Glauber dynamics of a lattice gas on the stack of honeycomb layers

Every site of the stack of honeycomb layers (each site has 3 in-plane bonds and 2 interlayer bonds) has a particle (●) or none (○). A configuration's weight has a factor 3/2 per in-plane bond with both ends occupied, 1/3 per interlayer bond with both ends occupied and 3 per particle. At rate 1 each site is redrawn given the rest. Bound the generator's least nonzero decay rate Δ, for all large periodic systems whose sides are multiples of 6 cells.

All bounds and ranges are rounded outwards (lower limits down, upper ones up). The percentage width comes from the printed bounds.

Dobrushin's bound. A one-site difference between two coupled copies heals at rate 1. It spreads to a neighbour no faster than its influence, the total variation by which it changes that neighbour's law. So Δ ≥ 1 − Σ influence. Throughout, outside neighbours are treated as independent, even if shared or adjacent, which only adds cases. A site's law, as one neighbour (the partner) changes, with one row for each value of its odds:
other neighbours | odds ●:○ without the partner | P(●) if the partner is ●, ○ | influence
in-plane bond (largest only):
in-plane ●●, interlayer ●● | 3:4 | 9/17, 3/7 | 12/119
in-plane ●●, interlayer ●○ | 9:4 | 27/35, 9/13 | 36/455
in-plane ●○, interlayer ●● | 1:2 | 3/7, 1/3 | 2/21
in-plane ●○, interlayer ●○ | 3:2 | 9/13, 3/5 | 6/65
in-plane ●○, interlayer ○○ | 9:2 | 27/31, 9/11 | 18/341
in-plane ○○, interlayer ●● | 1:3 | 1/3, 1/4 | 1/12
in-plane ○○, interlayer ●○ | 1:1 | 3/5, 1/2 | 1/10
in-plane ○○, interlayer ○○ | 3:1 | 9/11, 3/4 | 3/44
interlayer bond:
in-plane ●●●, interlayer ● | 27:8 | 9/17, 27/35 | 144/595
in-plane ●●●, interlayer ○ | 81:8 | 27/35, 81/89 | 432/3115
in-plane ●●○, interlayer ● | 9:4 | 3/7, 9/13 | 24/91
in-plane ●●○, interlayer ○ | 27:4 | 9/13, 27/31 | 72/403
in-plane ●○○, interlayer ● | 3:2 | 1/3, 3/5 | 4/15
in-plane ●○○, interlayer ○ | 9:2 | 3/5, 9/11 | 12/55
in-plane ○○○, interlayer ● | 1:1 | 1/4, 1/2 | 1/4
in-plane ○○○, interlayer ○ | 3:1 | 1/2, 3/4 | 1/4
Here 1 − (3·12/119 + 2·4/15) gives Δ ≥ 0.164.

Pairs. Minus the generator is a sum H of projectors hₓ = 1 − (conditional average over site x), which commute unless adjacent, so H² ≥ H + Σ{h,h′} over bonds. Also {h,h′} ≥ −c(h + h′), with c the two sites' maximal correlation given the rest. The largest distinct values:
bond | their odds without each other | joint weights | c²
in-plane | 3:4, 3:4 | [[27,24], [24,32]] | 288²/(51·56·51·56) = 144/14161
interlayer | 3:2, 3:2 | [[3,6], [6,4]] | 24²/(9·10·9·10) = 16/225
So the largest c on each bond equals the largest influence, and this gains nothing on Dobrushin.

The coefficient of h may depend on the other sites, which h leaves alone. An exact check shows {h,h′} + ah + a′h′ ≥ 0 with these a, listed by the site's odds without its partner, for partner ●, ○:
interlayer bond: 27:8 → 0.2, 0.349; 81:8 → 0.126, 0.253; 9:4 → 0.218, 0.328; 27:4 → 0.156, 0.306; 3:2 → 0.239, 0.291; 9:2 → 0.195, 0.298; 1:1 → 0.262, 0.245; 3:1 → 0.235, 0.292
in-plane bond: 3:4 → 0.117, 0.087; 9:4 → 0.092, 0.062; 27:4 → 0.081, 0.017; 9:2 → 0.06, 0.04; 1:2 → 0.113, 0.085; 3:2 → 0.102, 0.077; 1:3 → 0.103, 0.075; 3:1 → 0.074, 0.055; 1:1 → 0.111, 0.09
Over its bonds, a site's a add up, for example, to 2·0.2 + 3·0.117 = 0.751 amid in-plane ●●●, interlayer ●●; 2·0.218 + 0.087 + 2·0.113 = 0.749 amid in-plane ●●○, interlayer ●●; 0.328 + 0.156 + 0.062 + 2·0.102 = 0.75 amid in-plane ●●○, interlayer ●○; 2·0.239 + 2·0.085 + 0.103 = 0.751 amid in-plane ●○○, interlayer ●●; 0.291 + 0.195 + 2·0.077 + 0.111 = 0.751 amid in-plane ●○○, interlayer ●○; 2·0.298 + 2·0.04 + 0.074 = 0.75 amid in-plane ●○○, interlayer ○○; 0.245 + 0.235 + 3·0.09 = 0.75 amid in-plane ○○○, interlayer ●○. The largest possible sum is 0.751, so Δ ≥ 0.249.

Clusters. A semidefinite program shares the products in H² among the bonds and the connected sets of k sites, so that each set's Σb{h,h′} + Σah is ≥ 0 for every boundary. Then Δ ≥ 1 − Σa, summed over the sets that contain a site.
k | shapes | boundary cases | Δ ≥ (each a constant) | Δ ≥ (each a depends on the neighbours) | unknowns in the latter | seconds
2 | 2 | 81 | 0.164 | 0.252 | 34 | 0.06
3 | 3 | 927 | 0.191 | 0.264 | 163 | 2
Without the positive products of non-neighbours, k = 3 gives 0.258.

Upper bound. Δ ≤ ⟨H²⟩/⟨H⟩ for any test function. Take Σεₓuₓ, with u = 1, 0 on ●, ○ and ε changing sign across interlayer bonds only. With dₓ = hₓuₓ, the ratio is 1 + 2Σ_bonds Re(ε*ε′)⟨dd′⟩/Σ_sites |ε|²⟨d²⟩. Each average lies between its extremes over all boundary conditions of a surrounding patch:
patch | ⟨d²⟩ | ⟨dd′⟩ in-plane | ⟨dd′⟩ interlayer | Δ ≤
10 sites (0.03 s) | 0.162 to 0.226 | −0.021 to −0.0103 | 0.0358 to 0.0545 | 0.547
14 sites (0.06 s) | 0.171 to 0.223 | −0.0206 to −0.0115 | 0.0385 to 0.0536 | 0.500
20 sites (0.8 s) | 0.178 to 0.218 | −0.0203 to −0.0128 | 0.0402 to 0.053 | 0.456
Per cell, the last is 1 + (−6·0.0128 − 4·0.0402)/(2·0.218). So 0.264 ≤ Δ ≤ 0.456, a width of 42% of the upper bound.